Proving the ground-state spin of a seven-site cluster with 17 bonds as a site energy varies

The seven sites have one orbital each, and the 17 bonds are 1–2–3–4–5–6, 1–3, 1–4, 1–5, 1–6, 2–4, 2–5, 2–6, 2–7, 3–5, 3–6, 3–7 and 4–6. The Hamiltonian is H = −Σ tᵢⱼhᵢⱼ + U Σ nᵢ↑nᵢ↓, where hᵢⱼ = Σσ (c†ᵢσ cⱼσ + h.c.) hops along a bond. The hopping tᵢⱼ is 2 on 2–7 and 3–7, and 1 on the other bonds, with U = 8.

Let H(λ) be this Hamiltonian with the energy of sites 1, 4 and 5 lowered by λ. E(S) is the finite model's lowest energy with five electrons and total spin S. Which spin is lowest at each point of 3 ≤ λ ≤ 6?

Lower bounds are rounded down, intervals where the spin is proved are rounded inwards, and those that contain a crossing outwards. Percentages come from the printed intervals.

Values on a grid prove nothing in between, but each E is a minimum of functions linear in λ, and so is concave. It therefore lies above the chord through any two lower bounds, between their points, and below the straight line ⟨H(λ)⟩ of any one trial state, whose slope is that state's occupation of the shifted sites, with a minus sign. The lower bounds below come from verified Cholesky factorizations (the numbers of multiplets are 490 for S = 1/2 and 224 for S = 3/2; 0.3 s in all), and the lines from the lowest state at each point, rounded upwards.

λ | E(1/2) ≥ | line above E(1/2) | E(3/2) ≥ | line above E(3/2) | other spins ≥
3 | −16.9912 | −8.2862 − 2.9016λ | −16.7970 | −7.6152 − 3.0605λ | −12.8643
4.3 | −20.8306 | −7.9332 − 2.9993λ | −20.8306 | −7.3033 − 3.1458λ | −16.7367
4.5 | −21.4318 | −7.8758 − 3.0124λ | −21.4611 | −7.2426 − 3.1596λ | −17.3332
6 | −26.0275 | −7.3061 − 3.1202λ | −26.2839 | −6.6384 − 3.2742λ | −21.8120

The lines above E(3/2) from λ = 4.5 and 6 meet at λ ≈ 5.27225, at a height of −23.9008. The nearest rival chord, under E(1/2), is at −23.7978 there and clears both ends too, so S = 3/2 on that whole interval. Between λ = 4.5 and 4.3, the chord under E(1/2) minus the line −7.2426 − 3.1596λ above E(3/2) goes from 0.0290 to −0.00172, which gives S = 3/2 from 4.5 down to 4.312. The points were chosen one at a time, each near the middle of a long stretch that was still open. Using every interval's chords and the lines from its two ends, they decide this much:

point added | proved | share of the range left open
3 and 6 | S = 1/2 on (3, 3.74); S = 3/2 on (5.03, 6) | 43%
4.5 | S = 1/2 on (3, 4.19); S = 3/2 on (4.36, 6) | 5.7%
4.3 | S = 1/2 on (3, 4.296); S = 3/2 on (4.303, 6) | 0.23%

The doublet and the quartet cross somewhere in 4.296 ≤ λ ≤ 4.303. At λ = 4.3 their lines' slopes are −2.9993 and −3.1458, so raising λ favours the quartet.